Bottom of the lowest band, from local energies, in a rectangular lattice with plane group pg

A particle in the infinite continuum has H = −∇² + V, where

V = 1.5 C₁ + C₂ − 0.6 C₃
C₁ = cos x
C₂ = sin x sin y
C₃ = sin 2y

The coordinates are the phases bᵢ·r of the cell's reciprocal basis, so ∇² = ∂x² + 0.75∂y², with energies in units of ħ²b₁²/2m. Reciprocal vectors G = (h, j) have integer entries, and |G|² = h² + 0.75j². Bound the least energy E₀, which is measured from V's mean.

Bounds are rounded outwards (lower ones down, upper ones up). Percentages come from the printed numbers.

Term by term V ≥ −(1.5×1 + 1×1 + 0.6×1) = −3.1, and subdividing the cell proves V ≥ v = −2.28. To improve on E₀ ≥ −2.28, write H = (∇ + ∇S)†·(∇ + ∇S) + ε, with S real and periodic. Here ε = V + ∇²S − |∇S|² is the local energy of exp(−S). The first term is nonnegative and annihilates exp(−S), so min ε ≤ E₀ ≤ max ε (Barta).

Build S from C₁, C₂ and C₃. Each symmetrized wave C below has −∇²C = tC, so its coefficient in ∇Cᵢ·∇Cⱼ is that in CᵢCⱼ times (tᵢ + tⱼ − t)/2.

wave | t | size at most
C₁ | 1 | 1
C₂ | 1.75 | 1
C₃ | 3 | 1
C₄ = sin x cos y | 1.75 | 1
C₅ = cos 2y | 3 | 1
C₆ = cos 2x | 4 | 1
C₇ = cos x sin 2y | 4 | 1
C₈ = sin 2x sin y | 4.75 | 1
C₉ = cos 2x cos 2y | 7 | 1
C₁₀ = sin x cos 3y | 7.75 | 1
C₁₁ = cos 4y | 12 | 1

C₁² = 1/2 + (1/2) C₆, so |∇C₁|² = 1/2 − (1/2) C₆
C₁C₂ = (1/2) C₈, so ∇C₁·∇C₂ = −(1/2) C₈
C₁C₃ = C₇, so ∇C₁·∇C₃ = 0
C₂² = 1/4 − (1/4) C₅ − (1/4) C₆ + (1/4) C₉, so |∇C₂|² = 7/16 − (1/16) C₅ + (1/16) C₆ − (7/16) C₉
C₂C₃ = (1/2) C₄ − (1/2) C₁₀, so ∇C₂·∇C₃ = (3/4) C₄ + (3/4) C₁₀
C₃² = 1/2 − (1/2) C₁₁, so |∇C₃|² = 3/2 + (3/2) C₁₁

For S = s₁C₁ + s₂C₂ + s₃C₃, ε has mean −0.5 s₁² − 0.4375 s₂² − 1.5 s₃², and its terms include C₁ times 1.5 − s₁, C₂ times 1 − 1.75 s₂ and C₃ times −0.6 − 3 s₃.

The coefficients 1.5, 4/7 and −0.2 would make ∇²S cancel V. Tuned for a term-by-term estimate, S = 0.24 C₁ + 0.52 C₂ − 0.2 C₃ gives
ε = −0.2071 + 1.26 C₁ + 0.09 C₂ + 0.156 C₄ + 0.0169 C₅ + 0.0119 C₆ + 0.1248 C₈ + 0.1183 C₉ + 0.156 C₁₀ − 0.06 C₁₁.
The waves add up to at most 1.9939 in size, so E₀ ≥ −2.201.

Tuned for the true minimum, S = 0.64 C₁ + 0.31 C₂ − 0.17 C₃ gives
ε = −0.29019375 + 0.86 C₁ + 0.4575 C₂ − 0.09 C₃ + 0.07905 C₄ + 0.00600625 C₅ + 0.19879375 C₆ + 0.1984 C₈ + 0.04204375 C₉ + 0.07905 C₁₀ − 0.04335 C₁₁.
At (π, π/2), ε ≈ −1.043, and subdivision proves −1.087 ≤ ε ≤ 1.03 everywhere.

Since min ε is concave in S, it can be maximized numerically, and then proved by subdivision. The listed waves join S in order of their terms' sizes in the last ε above. The shortfall is measured from the upper end of −0.8480 ≤ E₀ ≤ −0.8479, which Ritz's method and a Schur complement give in 434 fully symmetric functions (the ground state is positive, so it has that symmetry).

waves in S | rounded coefficients of C₁, C₂, C₃ | E₀ ≥ | relative shortfall | time
C₁, C₂ and C₃ | 0.65, 0.31, −0.17 | −1.087 | 28% | 63 ms
+ C₆, C₈ | 0.85, 0.34, −0.17 | −1.021 | 20% | 65 ms
+ C₄, C₁₀, C₁₁ | 0.88, 0.41, −0.19 | −0.922 | 8.7% | 57 ms
+ C₅, C₇, C₉ | 0.89, 0.43, −0.19 | −0.902 | 6.4% | 95 ms
+ 11 more from the previous row's ε | 0.98, 0.46, −0.19 | −0.873 | 3.0% | 0.2 s
+ 22 more from the previous row's ε | 1.0, 0.49, −0.19 | −0.859 | 1.3% | 1.1 s

Second-order perturbation theory gives −1.5²×(1/2)/1 − 1²×(1/4)/1.75 − 0.6²×(1/2)/3 ≈ −1.328, which is provably too low, by about 57% of |E₀|.

Scale V by λ, and compare the first row's bound and relative shortfall with those of the Schur complement on the 6 functions of least t, which lowers λV among the rest to a floor proved afresh for each λ. Barta's bounds use the unrounded coefficients.

λ | E₀ at most | floor of λV | rounded coefficients in S | Barta | Schur
0.25 | −0.07842 | −0.57 | 0.28, 0.12, −0.050 | −0.1373 (75%) | −0.07857 (0.19%)
1 | −0.8479 | −2.28 | 0.65, 0.31, −0.17 | −1.087 (28%) | −0.902 (6.4%)
4 | −5.62 | −9.11 | 1.3, 0.72, −0.46 | −6.27 (12%) | −8.22 (46%)
16 | −29.0 | −36.5 | 2.7, 1.6, −1.0 | −30.3 (4.5%) | −43.1 (49%)

Barta's bound is the higher only at λ = 4 and 16.